3 to 35 fermions held together by springs and a Gaussian core

N identical fermions move in the three-dimensional continuum at zero total momentum, with H = Σpᵢ²/2m + Σv(rᵢⱼ) over all pairs and v(r) = r² + 8 exp(−(r/0.5)²). Units are ħ = m = 1. All have the same spin. Bound the bottom E of the spectrum for N = 3, 5, 10 and 35.

Bounds are rounded outwards (lower ones down, upper ones up), with each boson energy in the summary rounded up. Gaps come from the printed numbers.

Pairs. At zero total momentum H is the sum over pairs of ap² + v with a = 2/N (Hall–Post), so an even pair is above that operator's lowest even level, and an odd pair above its lowest odd one. Here every pair is odd.
Stars. H is also half the sum, over each choice of a central particle, of the others moving independently around it in ap² + v with a = 1/(N − 1) (Lévy-Leblond). They must fill its levels by Pauli's rule. Let Fₙ be the sum of the lowest n states; labels such as 1p count the levels within a partial wave. A spin state with n particles then contributes [(N − n)Fₙ + nFₙ₋₁]/2.
Upper bounds come from determinants of oscillator orbitals, the lowest being exp(−r²/2s), filled in the order x, y, z, xx, xy, xz, yy, …. With Q quanta, their internal kinetic energy is (Q + (3/2)(N − 1))/2s, and their potential energy is a sum of Talmi integrals Iₖ, the means of v in the densities r²ᵏ exp(−r²/2s). As v is convex in r², any tangent α + λr² lies below it, and that solvable problem bounds E from the same side (envelope theory).

N = 3. At a = 2/3 the even and odd levels are at least 3.076 and 4.257. So E ≥ 3 × 4.257 ≥ 12.77. At a = 1/2 the lowest states are at or above 2.811 (1s) and 3.754 (1p ×3), so E ≥ 1.5 F₂ = 1.5 × 6.565 ≥ 9.84. The determinant has Q = 2 and ⟨H⟩ = 2.5/s + 3I₁. At s = 0.445, I₀, I₁, … ≈ 2.157, 2.405, so ⟨H⟩ ≈ 5.62 + 7.22 and E ≤ 12.84. The tangent at r = 1.43 has α ≈ 0.02059 and λ ≈ 0.9910, so E ≥ 3α + 5√(6λ) ≥ 12.25.

N = 5. At a = 2/5 the even and odd levels are at least 2.633 and 3.418. So E ≥ 10 × 3.418 ≥ 34.18. At a = 1/4 the lowest states are at or above 2.324 (1s) and 2.845 (1p ×3), so E ≥ 2.5 F₄ = 2.5 × 10.859 ≥ 27.14. The determinant has Q = 5 and ⟨H⟩ = 5.5/s + (81/8)I₁ − (11/4)I₂ + (21/8)I₃. At s = 0.362, I₀, I₁, … ≈ 2.126, 2.077, 2.603, 3.276, so ⟨H⟩ ≈ 15.193 + 22.471 and E ≤ 37.67. The tangent at r = 1.33 has α ≈ 0.05462 and λ ≈ 0.9729, so E ≥ 10α + 11√(10λ) ≥ 34.85.

N = 10. At a = 1/5 the even and odd levels are at least 2.202 and 2.627. So E ≥ 45 × 2.627 ≥ 118.2. At a = 1/9 the lowest states are at or above 1.937 (1s), 2.180 (1p ×3) and 2.600 (1d ×5), so E ≥ 5 F₉ = 5 × 21.477 ≥ 107.3. The determinant has Q = 15 and ⟨H⟩ = 14.25/s + (165/4)I₁ − (45/2)I₂ + (105/4)I₃. At s = 0.276, I₀, I₁, … ≈ 2.220, 1.814, 2.067, 2.526, so ⟨H⟩ ≈ 51.63 + 94.63 and E ≤ 146.3. The tangent at r = 1.22 has α ≈ 0.1444 and λ ≈ 0.9169, so E ≥ 45α + 28.5√(20λ) ≥ 128.5.

N = 35. At a = 2/35 the even and odd levels are at least 1.714 and 1.841. So E ≥ 595 × 1.841 ≥ 1095. At a = 1/34 the lowest states are at or above 1.551 (1s), 1.617 (1p ×3), 1.743 (1d ×5), 1.923 (1f ×7), 2.146 (1g ×9), 2.354 (2s) and 2.403 (1h ×11), so E ≥ 17.5 F₃₄ = 17.5 × 69.470 ≥ 1215. The determinant has Q = 105 and ⟨H⟩ = 78/s + ⟨V⟩. At s = 0.168, ⟨H⟩ ≈ 464.3 + 1230.1 and E ≤ 1695. The tangent at r = 1.12 has α ≈ 0.3187 and λ ≈ 0.7881, so E ≥ 595α + 156√(70λ) ≥ 1348.

Summary. The first bound puts every pair in the even level. The gap is between the best lower bound and the upper one, relative to the trial state's kinetic energy.
N | no Pauli rule | parity | stars | envelope | upper bound | gap
3 | 9.22 | 12.77 | 9.84 | 12.25 | 12.84 | 1.2% (parity)
5 | 26.33 | 34.18 | 27.14 | 34.85 | 37.67 | 19% (envelope)
10 | 99.0 | 118.2 | 107.3 | 128.5 | 146.3 | 34% (envelope)
35 | 1019 | 1095 | 1215 | 1348 | 1695 | 75% (envelope)
Subtracting the energy of a Gaussian state of as many bosons proves that antisymmetry costs at least 12.77 − 9.59 = 3.18 for N = 3, 34.85 − 28.16 = 6.69 for N = 5, 128.5 − 112.3 = 16.2 for N = 10 and 1348 − 1331 = 17 for N = 35.